Using the spin of an open shell in a 2-RDM bound: 5 electrons in 7 orbitals of V(NH)(SH)⁻ with its V–N bond stretched to 2.35 Å

V(NH)(SH)⁻, linear at the metal, with its V–N bond stretched from 1.70 to 2.35 Å. It lies in the xy plane. We keep 5 electrons in 7 localized ROHF/def2-SVP orbitals of the quartet, and freeze the other 44. Filled in the mean field: 1 = σ(V–N). Half filled: 2 = d(V), 3 = dxz(V), 4 = d′(V). Empty: 5 = σ*(V–N), 6 = outer d(V), 7 = outer dxz(V). Outer orbitals lie beyond the valence shells.

H = Σ h_pq E_pq + ½ Σ (pq|rs)(E_pq E_rs − δ_qr E_ps), where E_pq = a_p†a_q + b_p†b_q, and a and b annihilate up and down electrons. Our bounds are for this finite model, defined by these rounded integrals, with h_pq = h_qp, (pq|rs) = (qp|rs) = (rs|pq) and all others zero. Repulsion integrals under 8 were replaced by their mean field. All energies are in millihartree.
h11 = −1811, h22 = −1990, h33 = −2086, h44 = −2082, h55 = −1135, h66 = −816, h77 = −807, h12 = 88, h14 = −1, h15 = 44, h25 = 252, h26 = −40, h37 = 330, h45 = 26, h46 = 324, h56 = −5
(11|11) = 628, (11|22) = 265, (11|33) = 262, (11|44) = 262, (11|55) = 299, (11|66) = 232, (11|77) = 237, (22|22) = 642, (22|33) = 633, (22|44) = 631, (22|55) = 325, (22|66) = 448, (22|77) = 457, (33|33) = 734, (33|44) = 691, (33|55) = 330, (33|66) = 474, (33|77) = 506, (44|44) = 731, (44|55) = 329, (44|66) = 493, (44|77) = 485, (55|55) = 257, (55|66) = 281, (55|77) = 286, (66|66) = 407, (66|77) = 380, (77|77) = 417
(15|15) = 54, (23|23) = 30, (24|24) = 31, (25|25) = 39, (26|26) = 17, (27|27) = 15, (34|34) = 21, (35|35) = 8, (37|37) = 104, (45|45) = 8, (46|46) = 98, (47|47) = 8, (56|56) = 15, (57|57) = 15, (67|67) = 15
(11|12) = −8, (11|15) = −125, (11|25) = −22, (11|37) = −14, (11|46) = −14, (22|12) = −28, (22|15) = 27, (22|25) = −113, (22|26) = 19, (22|37) = −140, (22|45) = −13, (22|46) = −136, (33|12) = −26, (33|15) = 29, (33|25) = −107, (33|26) = 22, (33|37) = −180, (33|45) = −13, (33|46) = −163, (44|12) = −25, (44|15) = 29, (44|25) = −107, (44|26) = 21, (44|37) = −166, (44|45) = −16, (44|46) = −175, (55|12) = −9, (55|15) = −19, (55|25) = −30, (55|37) = −33, (55|46) = −33, (66|12) = −12, (66|15) = 21, (66|24) = −9, (66|25) = −48, (66|37) = −75, (66|45) = −8, (66|46) = −70, (66|56) = −10, (77|12) = −13, (77|15) = 21, (77|25) = −51, (77|26) = 13, (77|37) = −76, (77|46) = −76
(12|25) = 10, (12|37) = 11, (12|46) = 11, (23|57) = 14, (24|56) = 14, (25|26) = −8, (25|37) = 50, (25|46) = 49, (26|37) = −10, (26|45) = 8, (26|46) = −13, (27|35) = 9, (34|67) = 10, (37|46) = 87

How cheaply can we narrow the window on the energy E of the lowest quartet, and how much comes from its spin alone? The variational 2-RDM (two-electron reduced density matrix) lower bound, or bootstrap, is a semidefinite program. Its unknowns are the one- and two-body moments (expectation values), and it minimizes ⟨H⟩ under conditions that the true state meets. The moments that it finds, the minimizer, need not be those of any state. They can be taken real, and averaged over spin rotations and the changes of orbitals' signs that leave H unchanged. For an open shell, averaging over rotations makes the program smaller but the bound weaker. We start with the sum rules ⟨N⟩ = 5, ⟨E_pq N⟩ = 5⟨E_pq⟩ and ⟨S²⟩ = 15/4, and with ⟨O†O⟩ ≥ 0 for every O that removes two electrons (the P condition), adds two (Q) or moves one (G). Our plan from the start is to take the state with Sz = S in place of the average over rotations. In the first step we compare that with some cheap conditions, and then we set a target for the gap. At each later step we try further conditions, going on to larger ones, up to a limit, if none gains much. We shortlist them by their results, and from that list keep the cheapest that meets the target, or else the cheapest that gains at least two thirds as much as the best.

For orbital 1, say, α1 = a1†a1, β1 = b1†b1, α1′ = 1 − α1, n1 = E11, m1 = 2 − n1, q1 = n1 − 1, S1 is its spin, and s1 and d1 project on single and double occupation. A configuration lists the number of electrons in each orbital. The upper bound comes from a trial state, here the lowest quartet eigenvector, at −5711.042. Its main configurations, with their weights rounded down, are 2111000 99.0%, 2100011 0.22%, 0111200 0.18%, 2011100 0.15%, 2010110 0.10%, 2001101 0.10%. Numbers are computed in floating point unless they are called proved. Proved bounds are rounded outwards. Unproved energies and gains can be off by 1 in their last digit, as we round them so that they add up. Working uses the printed numbers, an expectation value given without working uses the unrounded moments, and a 0 may be a small number rounded.

Step 1. P, Q and G give −5714.965, which leaves a gap of 3.923. We show a few of the moments, rounded, in units of 10⁻⁴. We mostly pick ones that differ a lot from the trial state's, or that a test below depends on.
moment | meaning | trial state | minimizer
d5 | σ*(V–N) doubly occupied | 19 | 41
m1 | holes in σ(V–N) | 48 | 91
m1n7 | holes in σ(V–N) times electrons in outer dxz(V) | 1 | 44
S1·S3 | spin correlation of σ(V–N) and dxz(V) | 0 | 14
S1·S4 | spin correlation of σ(V–N) and d′(V) | 0 | 15
S4·S6 | spin correlation of d′(V) and outer d(V) | 0 | −18
E73E64 | electrons from dxz(V) to outer dxz(V) and from d′(V) to outer d(V) | −474 | −649
Against the trial state, the minimizer changes the terms of H that move no electrons by +3.78. Among the others, it saves most on moving two electrons from dxz(V) and d′(V) to outer d(V) and outer dxz(V) (−3.04), then a pair from σ(V–N) to σ*(V–N) (−2.03), then two electrons from d(V) and d′(V) to σ*(V–N) and outer d(V) (−1.34).

In this step we search separately for inequalities that involve the total spin, and reserve up to two numbered tests for them, even if other kinds of test promise more. To find the other numbered tests, we scan thousands of simple inequalities at the minimizer, and pick a few that it breaks, favouring short ones with a large estimated gain.

(1) Let T = S1 + S2 + S5, the spin of σ(V–N), d(V) and σ*(V–N), and R = S − T. They must couple to spin 3/2, so T·S = ½(S² + T² − R²) is 0 if T² = 0, and otherwise has these ranges: T² = ¾, −¾ to 5/4; T² = 2, −3/2 to 5/2; T² = 15/4, −9/4 to 15/4. So 1 + 2 T² − 2 T·S ≥ 0.
⟨T·R⟩ = ⟨S1·S3 + S1·S4 + S1·S6 + S1·S7 + S2·S3 + S2·S4 + S2·S6 + S2·S7 + S3·S5 + S4·S5 + S5·S6 + S5·S7⟩ = 14 + 15 + 5 + 5 + 2475 + 2477 + 2 + 3 + 18 + 16 + 6 + 6 = 5042
With T·S = T² + T·R, ⟨1 + 2 T² − 2 T·S⟩ = ⟨1 − 2 T·R⟩ = 10000 − 2(5042) = −84, which is impossible. The trial state gives 0.6.

(2) While σ*(V–N) holds one electron, the other orbitals have spin 1 or 2, to make 3/2 in all. Then S5·S = ½(S² + S5² − (S − S5)²) is 5/4 or −¾. So S5·S ≤ (5/4) s5.
⟨S5·S⟩ = ⟨¾ s5 + S1·S5 + S2·S5 + S3·S5 + S4·S5 + S5·S6 + S5·S7⟩ = ¾(29) + (−2) + 7 + 18 + 16 + 6 + 6 ≈ 73
⟨(5/4) s5 − S5·S⟩ = (5/4)(29) − 73 ≈ −37, which is impossible. The trial state gives 0.

(3) X = α5 + α7 + β7 − α1′ takes integer values, so X(X − 1) ≥ 0.
⟨½X(X − 1)⟩ = ⟨α1′ − α1′α5 − α1′α7 − α1′β7 + α5α7 + α5β7 + α7β7⟩ = 45 − 41 − 9 − 13 + 8 + 4 + 0 = −6, which is impossible. The trial state gives 8.2.

Erdahl's T1 condition is ⟨O†O + OO†⟩ ≥ 0 for any sum O of products of three annihilators. The three-body terms cancel. T2 is like T1, but for products of a creator followed by two annihilators. T2′ extends T2 by letting each of its two squares add its own single annihilators, on any of the same orbitals, to O. Braces limit O to some orbitals. Three sets in braces give the orbitals for each of O's three factors. We can ask that a few orbitals have a positive reduced density matrix, with only the electron numbers and spins that the other orbitals can complete. Its higher moments are new unknowns, shared with any other condition on those orbitals. Three-positivity is ⟨O†O⟩ ≥ 0 for every O with terms of degree one and three, with the three-body moments as new unknowns.
A condition's cost is its number of Lagrange multipliers: one for an equation or inequality, and r(r + 1)/2 for each spin block with r rows, which makes 3724 for P, Q and G. Its least eigenvalue is that of its matrix at the current minimizer, in the moments' units, with a row for each distinct product of operators. Its gain is the rise in the bound when we add it and solve again. A density matrix has a row for each allowed state. Higher moments are chosen to make the least eigenvalue as large as possible, even where kept conditions share them.
Instead of averaging over rotations, we can take the member |ψ⟩ of the multiplet with Sz = S. Its up and down moments are then separate unknowns, the sum rules say that N↑ − 4, N↓ − 1 and S₊ = Σ a_p†b_p annihilate it, and each block has one change in Sz instead of one spin.
To search for good orbitals for a type of condition, we estimate the gains of many choices, solve with up to three of the most promising, and list the best. Other candidates may just take the orbitals of a numbered test. In all we solve with 16 conditions, and list 10.
condition | cost | least eigenvalue | gain
(1) alone | 1 | – | 0.678
(2) alone | 1 | – | 0.270
(2) for every choice of orbitals | 7 | – | 0.365
(1) for every choice of orbitals | 35 | – | 0.699
density matrix of {1,5,7} | 77 | −1.5 | 0.327
T1 on {1,5}{1,2,4,5}{1,2,3,5,6} | 925 | −15 | 0.398
three-positivity on {1,5,6} | 1094 | −6.3 | 0.302
T1 on {1,2,3,4,5,6} | 2695 | −15 | 0.400
T2′ on {1,4,6}†{1,5,6}{1,2,4,5} | 2863 | −27 | 0.659
P, Q and G for Sz = S | 10675 | – | 3.764
Taking Sz = S gains most in this table, but we put a low cap on the others' cost. Adding all of T1 instead would gain 0.564 at a cost of 6958. As planned, we take Sz = S from now on, and the gap falls to 0.159. We set a target of 0.015.

Step 2. The unit is now 10⁻⁵.
moment | meaning | trial state | minimizer
m1n7 | holes in σ(V–N) times electrons in outer dxz(V) | 8 | 144
m1q3 | holes in σ(V–N) times excess electrons in dxz(V) | −8 | −144
α2 − β2 | spin density of d(V) | 99529 | 99478
α5 − β5 | spin density of σ*(V–N) | 453 | 483
E63E74 | electrons from dxz(V) to outer d(V) and from d′(V) to outer dxz(V) | 4742 | 4881

Spin-resolved P, Q and G count only the part of O|ψ⟩ whose spin equals its Sz = M ≥ 0. With O′ = [S₊, O] and O″ = [S₊, O′], its squared norm is ⟨O†O⟩ − ⟨O′†O′⟩/(2M + 2) + ⟨O″†O″⟩/(2(2M + 2)(2M + 3)).
We solve with 7 conditions, and list 6.
condition | cost | least eigenvalue | gain
T2 on {1,2} | 116 | 5.0 | 0.000
T2 on {3,7}†{2,5}{1,2,5,6} | 1300 | −42 | 0.074
spin-resolved Q | 1687 | 0 | 0.000
spin-resolved P | 1687 | −0.43 | 0.001
T1 on {2}{1,2,5,6}{1,2,3,4,7} | 1772 | −31 | 0.084
spin-resolved G | 7301 | −1.2 | 0.004
We keep T2 on {3,7}†{2,5}{1,2,5,6}, and the gap falls to 0.085.

Step 3.
moment | meaning | trial state | minimizer
m1n6 | holes in σ(V–N) times electrons in outer d(V) | 8 | 112
q4n5 | excess electrons in d′(V) times electrons in σ*(V–N) | −112 | −192
α2 − β2 | spin density of d(V) | 99529 | 99501
α5 − β5 | spin density of σ*(V–N) | 453 | 469
E73E64 | electrons from dxz(V) to outer dxz(V) and from d′(V) to outer d(V) | −4742 | −4811

(4) This tests the amplitude for moving two electrons from d′(V) and σ*(V–N) to d(V) and outer d(V) with the T1 operators u = a4a5a7, v = a2a3a6 and w = a2a6a7, writing (u,v) for ⟨u†v + vu†⟩.
(u,u) = ⟨α4α5α7 + α4′α5′α7′⟩ = ⟨1 − α4 − α5 − α7 + α4α5 + α4α7 + α5α7⟩ = 100000 − 99642 − 657 − 355 + 507 + 118 + 109 = 80
(v,v) = ⟨α2α3α6 + α2′α3′α6′⟩ = ⟨1 − α2 − α3 − α6 + α2α3 + α2α6 + α3α6⟩ = 100000 − 99579 − 99644 − 362 + 99333 + 248 + 122 = 118
(w,w) = ⟨α2α6α7 + α2′α6′α7′⟩ = ⟨1 − α2 − α6 − α7 + α2α6 + α2α7 + α6α7⟩ = 100000 − 99579 − 362 − 355 + 248 + 245 + 240 = 437
(u,v) = 0
(u,w) = ⟨a2†a6†a5a4⟩ = −205
(v,w) = ⟨a7†a3 − a7†a3α2 − a7†a3α6⟩ = 687 − 831 − (−55) = −89
For O = 2u + v + w, (O,O) = 4(80) + 118 + 437 + 4(0) + 4(−205) + 2(−89) = −123, which is impossible. The trial state gives 26.6.

We solve with 12 conditions, and list 9.
condition | cost | least eigenvalue | gain
(4) with any coefficients | 6 | −24 | 0.008
T1 on {2,4,5,6} | 620 | −11 | 0.012
T1 on {2,4}{6,7}{3,5,6} | 1166 | −27 | 0.009
T2 on {1,5,6} | 1422 | −5.6 | 0.006
spin-resolved P | 1687 | −0.33 | 0.001
spin-resolved Q | 1687 | 0 | 0.000
T1 on {2}{1,2,5,6}{1,2,3,4,7} | 1772 | −18 | 0.022
T2′ on {4,6}†{2,5}{1,2,5,7} | 2272 | −29 | 0.037
spin-resolved G | 7301 | −0.28 | 0.001
We keep T2′ on {4,6}†{2,5}{1,2,5,7}, and the gap falls to 0.048.

Step 4. The unit is now 10⁻⁶.
moment | meaning | trial state | minimizer
m1n6 | holes in σ(V–N) times electrons in outer d(V) | 84 | 341
n6n7 | electrons in outer d(V) times electrons in outer dxz(V) | 2352 | 2384
α1 − β1 | spin density of σ(V–N) | 139 | 240
α2 − β2 | spin density of d(V) | 995292 | 995169
E73E64 | electrons from dxz(V) to outer dxz(V) and from d′(V) to outer d(V) | −47424 | −47778
Against the trial state, the minimizer changes the terms of H that move no electrons by +0.132. Among the others, it saves most on moving two electrons from dxz(V) and d′(V) to outer d(V) and outer dxz(V) (−0.062), then an electron from σ(V–N) to σ*(V–N) (−0.034).

(5) O = a3a7 leads to M = ½, and has O′ = a7b3 + b7a3 and O″ = −2 b7b3.
⟨O†O⟩ = ⟨α3α7⟩ = 0
⟨O′†O′⟩ = ⟨β3α7 + α3β7 − 2 a3†b7†b3a7⟩ = 8 + 0 − 2(0) = 8
⟨O″†O″⟩ = ⟨4 β3β7⟩ = 4(0) = 0
So the part with that spin has a squared norm proportional to 24⟨O†O⟩ − 8⟨O′†O′⟩ + ⟨O″†O″⟩ = 24(0) − 8(8) + 0 = −64, which is impossible. The trial state gives 1.5.

(6) X = α3 + α7 − α6 takes integer values, so X(X − 1) ≥ 0.
⟨½X(X − 1)⟩ = ⟨α6 − α3α6 + α3α7 − α6α7⟩ = 3607 − 1234 + 0 − 2383 = −10, which is impossible. The trial state gives 0.1.

We solve with 19 conditions, and list 12. From a long list like this one we also drop some at random, but never the best of all.
condition | cost | least eigenvalue | gain
(6) alone | 1 | – | 0.001
(5) alone | 1 | – | 0.000
density matrix of {3,6,7} | 116 | – | 0.001
T1 on {1,2}{2,4}{1,5,6} | 758 | −56 | 0.004
spin-resolved Q | 1687 | 0 | 0.000
spin-resolved P | 1687 | −3.4 | 0.001
T1 on {2}{1,2,5,6}{1,2,3,4,7} | 1772 | −35 | 0.004
T2′ on {3,6,7} | 1896 | −10 | 0.001
T2′ on {4,5,6}†{1,2,5}{1,2,5} | 2252 | −48 | 0.007
T1 on {1,2,4,5,6} | 2660 | −77 | 0.017
T2 on {1,2,5}†{4,6}{1,2,4,5} | 4884 | −62 | 0.007
spin-resolved G | 7301 | −2.3 | 0.000
We keep T1 on {1,2,4,5,6}, and the gap falls to 0.031.

Step 5. The unit is now 10⁻⁵.
moment | meaning | trial state | minimizer
m1n6 | holes in σ(V–N) times electrons in outer d(V) | 8 | 17
m1q4 | holes in σ(V–N) times excess electrons in d′(V) | −8 | −16
α1 − β1 | spin density of σ(V–N) | 14 | 19
α2 − β2 | spin density of d(V) | 99529 | 99521
E73E64 | electrons from dxz(V) to outer dxz(V) and from d′(V) to outer d(V) | −4742 | −4775

We solve with 16 conditions, and list 12.
condition | cost | least eigenvalue | gain
density matrix of {1,3,7} | 116 | – | 0.000
spin-resolved P | 1687 | −0.26 | 0.000
spin-resolved Q | 1687 | 0 | 0.000
T1 on {1,2,3,5,7} | 2660 | −3.4 | 0.002
T2 on {1,2,5}†{4,6}{1,2,4,5} | 4884 | −0.59 | 0.000
T2′ on {1,2,3,5}†{5,7}{1,3,5} | 5970 | −0.51 | 0.000
spin-resolved G | 7301 | −0.12 | 0.000
T2′ on {1,2,3,4,7}†{1,2,5}{1,5,7} | 13586 | −3.2 | 0.001
all of T1 | 23016 | −4.7 | 0.005
T2 on {1,2,3,7}†{1,2,5}{1,2,3,4,5,7} | 26844 | −1.7 | 0.003
T2′ on {1,2,3,5,7} | 36960 | −5.4 | 0.004
T2′ on {1,2,5,6,7}†{1,2,4,5}{1,2,3,4,6,7} | 97890 | −12 | 0.027
The last addition has cut the gain of T2 on {1,2,5}†{4,6}{1,2,4,5} from 0.007 to 0.000. We keep T2′ on {1,2,5,6,7}†{1,2,4,5}{1,2,3,4,6,7}, and the gap falls to 0.004.

That meets the target. All three spin-resolved conditions, in place of our additions, would leave 0.154. Leaving out each addition in turn would lose 0.000, 0.000, 0.000 and 0.027. So T1 on {1,2,4,5,6}, the costliest that the target can spare, could now be dropped, which would save 2660 and leave a gap of 0.004. For comparison, P, Q and G for Sz = S would leave 0.026 with all of T1 at a cost of 23016, or 0.000 with all of T2′ at a cost of 276276.

For the conditions that we kept, the Lagrange multipliers write H as a constant plus terms with nonnegative expectation values (a sum-of-squares certificate, too long to print). Rounding them and the trial state, checking in exact arithmetic and rounding the result outwards proves −5711.047 ≤ E ≤ −5711.042.
Evaluating the certificate in the trial state shows where the remaining gap is, rounded so as to add up: 0.001 in P, 0.002 in G and 0.001 in T2′ on {1,2,5,6,7}†{1,2,4,5}{1,2,3,4,6,7}. The other conditions have under 0.001 each.